Model of an ion on sidebands of two modes: bounds on ⟨a†a⟩

A doublet (σz = ±1, σ₊ = σ₋† = |↑⟩⟨↓|) couples to untruncated oscillators a and b. In units of a's quantum,
H = a†a + b†b + 2.5σz + 0.2(a²σ₊ + a†²σ₋) + 1.5(b†σ₊ + bσ₋).
Enclose ⟨a†a⟩ in the lowest of the states that H connects to |0,0,↓⟩ (no quanta in a, none in b).

Bounds are rounded outwards (lower ones down, upper ones up), and pivots are rounded down. Widths come from the printed numbers.

a²σ₊ annihilates |0,0,↓⟩, and b†σ₊ and a†²σ₋ alternately generate |0,0,↓⟩, |0,1,↑⟩, |2,1,↓⟩, |2,2,↑⟩, |4,2,↓⟩, …. In this chain d(n) = ⟨n|H|n⟩ and β(n) = ⟨n−1|H|n⟩², counting sites from 0.
|2j,j,↓⟩: d(2j) = 2j + j − 2.5 = 3j − 2.5, β(2j) = 0.04(2j)(2j−1).
|2j,j+1,↑⟩: d(2j+1) = 2j + (j+1) + 2.5 = 3j + 3.5, β(2j+1) = 2.25(j+1).
Thus d = −2.5, 3.5, 0.5, 6.5, 3.5, 9.5, 6.5, 12.5, … and β = 0, 2.25, 0.08, 4.5, 0.48, 6.75, 1.2, 9, ….

The lowest state is a trial state for H + εa†a, whose lowest level therefore obeys E(ε) ≤ E(0) + ε⟨a†a⟩. So E(0) is needed from above, and E(±ε) from below. The state ψ = (200, −47, 5, −1) has Σψ² = 42235 and Σdψ² = −100000 + 7731.5 + 12.5 + 6.5 = −92249.5, and the links subtract 2(9400√2.25 + 235√0.08 + 5√4.5) ≥ 28354.1, so ⟨H⟩ ≤ (−92249.5 − 28354.1)/42235 ≤ −2.8555. Its own value of a†a, (50 + 2)/42235 ≈ 0.00123, is no bound.

For ε = 0.05, d(2j) = 3.1j − 2.5 and d(2j+1) = 3.1j + 3.5. For any weight q > 0, a link can lower the energy by at most qψ(n)² + (β/q)ψ(n−1)², by a completed square. So H ≥ diag R, with R(n) = d(n) − q(n) − β(n+1)/q(n+1) and q(0) = 0. The weights q(2j) = 2j and q(2j+1) = 2.5(j+1) give
R(2j) = 3.1j − 2.5 − 2j − 0.9 = 1.1j − 3.4,
R(2j+1) = 3.1j + 3.5 − 2.5(j+1) − 0.04(2j+1) = 0.52j + 0.96.
Beyond site 3, R(n) ≥ R(4) = −1.2 ≥ x = −2.8557, so there the pivots of H − x, eliminated inwards by p(n) = d(n) − x − β(n+1)/p(n+1), are at least q(n). From q(4) = 4, rounding down:
p(3): 9.4557 − 0.48/4 → 9.3357
p(2): 3.4557 − 4.5/9.3357 → 2.9736
p(1): 6.3557 − 0.08/2.9736 → 6.3287
p(0): 0.3557 − 2.25/6.3287 → 0.0001
All are positive, so E(0.05) ≥ −2.8557.

For ε = −0.05, d(2j) = 2.9j − 2.5 and d(2j+1) = 2.9j + 3.5. The same q gives R(2j) = 0.9j − 3.4 and R(2j+1) = 0.32j + 0.96. Beyond site 3, R(n) ≥ R(4) = −1.6 ≥ x = −2.8558, and from q(4) = 4:
p(3): 9.2558 − 0.48/4 → 9.1358
p(2): 3.2558 − 4.5/9.1358 → 2.7632
p(1): 6.3558 − 0.08/2.7632 → 6.3268
p(0): 0.3558 − 2.25/6.3268 → 0.0001
So E(−0.05) ≥ −2.8558.

Hence ⟨a†a⟩ ≥ (−2.8557 + 2.8555)/0.05 = −0.004 (which is trivial) and ⟨a†a⟩ ≤ (−2.8555 + 2.8558)/0.05 = 0.006. With more digits in the energies, and ⟨a†a⟩ ≈ 0.00109 as the scale:
last site kept | ε | lower | upper | width/⟨a†a⟩
1 | ±0.1 | −0.022 | 0.022 | 40
1 | ±0.01 | −0.22 | 0.22 | 404
1 | ±0.001 | −2.13 | 2.13 | 3908
3 | ±0.1 | 0.00098 | 0.00121 | 0.21
3 | ±0.01 | 0.00075 | 0.00142 | 0.61
3 | ±0.001 | −0.0022 | 0.0044 | 6.1
6 | ±0.1 | 0.00101 | 0.00118 | 0.16
6 | ±0.01 | 0.001080 | 0.001097 | 0.016
6 | ±0.001 | 0.0010872 | 0.0010895 | 0.0021

The curvature −E″(0) ≈ 0.0016 adds about 0.0016|ε| to the width at small ε, while errors in the energies are divided by |ε|. From the row with last site 6 and ε = ±0.001, 0.0010872 ≤ ⟨a†a⟩ ≤ 0.0010895.